He⁺ in a hard sphere with a field gradient, a transverse electric field and a magnetic field

In atomic units and without spin, H = ½(p + A)² − 2/r + 0.07(2z² − x² − y²) + 0.3x, with A = 0.45(−y, x, 0), in the continuum ball r < 3, with ψ = 0 at its wall. Enclose E, the lowest level with even parity in z. Levels are counted within that sector.

Bounds are rounded outwards (lower ones and floors down, upper ones up). Gaps come from the printed numbers.

Split off U = 0.07(2z² − x² − y²) + 0.3x + 0.10125(x² + y²), which is at least −0.63 − 0.9 = −1.53 in the ball. The rest, including 0.45L_z, separates, and local energies bound its first levels:
level | orbital (m) | at least | with U = −1.53
1 | 1s | −1.998 | −3.528
2 | 2p (−1) | −0.673 | −2.203
3 | 3d (−2) | −0.179 | −1.709
4 | 2s | 0.050 | −1.480
5 | 2p (1) | 0.227 | −1.303
6 | 4f (−3) | 0.336 | −1.194
7 | 3d (0) | 0.721 | −0.809
8 | 5g (−4) | 0.950 | −0.580
9 | 4f (−1) | 1.236 | −0.294

Try f = (3 − r)Y(0, 0), where Y(ℓ, m) are normalized spherical harmonics with Condon–Shortley signs.
  (2z² − x² − y²)Y(0, 0) = r²[(2√5/5)Y(2, 0)], and ⟨r²⟩ = 18/7.
  xY(0, 0) = r[−(√6/6)Y(1, 1) + (√6/6)Y(1, −1)], and ⟨r⟩ = 3/2.
  (x² + y²)Y(0, 0) = r²[(2/3)Y(0, 0) − (2√5/15)Y(2, 0)], and ⟨r²⟩ = 18/7.
With ⟨½p²⟩ = 5/9 and ⟨1/r⟩ = 5/6, ⟨H⟩ ≈ 5/9 − 5/3 + 0.17357, so E ≤ −0.937, and the variance is 1.642. Temple's bound E ≥ ⟨H⟩ − variance/(ρ − ⟨H⟩) needs a floor ρ under level 2 but above ⟨H⟩, and −2.203 is too low.

To raise it, replace U by sU − 1.53(1 − s), so that every level rises with s. A floor ρ for one level then stays valid at larger s. There, each negative root of (H − ρ)v = μ(H − ρ)²v in a basis gives a floor ρ + 1/μ for one of the levels below (Lehmann). With 455 polynomials, and each s chosen beforehand from their Ritz values:
s | floor used | new floors, from level 1 | seconds, given the matrices
0.15 | −0.294 for level 9 | −3.291, −1.955, −1.456, −1.222, −1.049, −0.938, −0.533, −0.323 | 0.07
0.25 | −0.323 for level 8 | −3.134, −1.794, −1.288, −1.055, −0.877, −0.768, −0.351 | 0.1
0.45 | −0.351 for level 7 | −2.820, −1.479, −0.958, −0.731, −0.525, −0.427 | 0.08
0.55 | −0.525 for level 5 | −2.663, −1.324, −0.794, −0.573 | 0.08
0.65 | −0.573 for level 4 | −2.507, −1.172, −0.633 | 0.06
0.95 | −0.633 for level 3 | −2.040, −0.728 | 0.07
With ρ = −0.728 as the floor for level 2, the single function f gives about −0.9375 − 1.642/0.2095, so E ≥ −8.8. Three orthogonal functions, each normalized, do better:
function | row of H | row of H² | coefficient
(3 − r)Y(0, 0) | −0.938, 0.997, 0.196 | 2.521, −1.647, −0.125 | 5
(3 − r)(r − 3/2)Y(0, 0) | 0.997, 0.202, 0.130 | −1.647, 5.454, 0.356 | −1
r(3 − r)Y(1, −1) | 0.196, 0.130, −0.251 | −0.125, 0.356, 1.040 | −1
That mixture has ⟨H⟩ ≈ −35.169/27 ≈ −1.303, ⟨H²⟩ ≈ 87.951/27 ≈ 3.257 and variance 1.56, so −4.1 ≤ E ≤ −1.3.

Lehmann's lower bound is Temple's for the best mixture. Here it and Ritz's upper bound use polynomials in r, x, y and z that vanish at the wall, and Δ ≈ 1.31 is the distance to level 2.
degree | functions | Lehmann from −0.728 | Ritz | gap/Δ | seconds, given the matrices
1 | 1 | −8.8 | −0.9 | 6.0 | 0.003
2 | 4 | −3.9 | −1.5 | 1.8 | 0.004
3 | 10 | −3.1 | −1.8 | 0.99 | 0.004
4 | 20 | −2.36 | −1.94 | 0.32 | 0.004
5 | 35 | −2.011 | −1.959 | 0.040 | 0.005
7 | 84 | −1.96166 | −1.96141 | 1.9e-4 | 0.008
9 | 165 | −1.96141826 | −1.96141778 | 3.7e-7 | 0.02
The first floor, −2.203, is below E itself.

The best function has ⟨2z² − x² − y²⟩ ≈ −0.0323 (f has 0), ⟨x⟩ ≈ −0.0765 (f has 0) and ⟨x² + y²⟩ ≈ 0.480 (f has 1.71), and its largest weights are 0.9930 on Y(0, 0), 0.0049 on Y(1, −1), 0.0018 on Y(1, 1), 2.0e-4 on Y(2, 0) and 5.1e-5 on Y(2, −2) (uncertified).

Scaling the applied fields:
factor | steps in s | level 2's floor before | after | lower | upper
0.1 | 0 | −0.421 | −0.421 | −1.99676 | −1.99675
0.3 | 2 | −0.817 | −0.504 | −1.99389 | −1.99388
0.7 | 2 | −1.609 | −0.597 | −1.97955 | −1.97954
1 | 6 | −2.203 | −0.728 | −1.96142 | −1.96141
1.3 | 6 | −2.797 | −1.136 | −1.93728 | −1.93727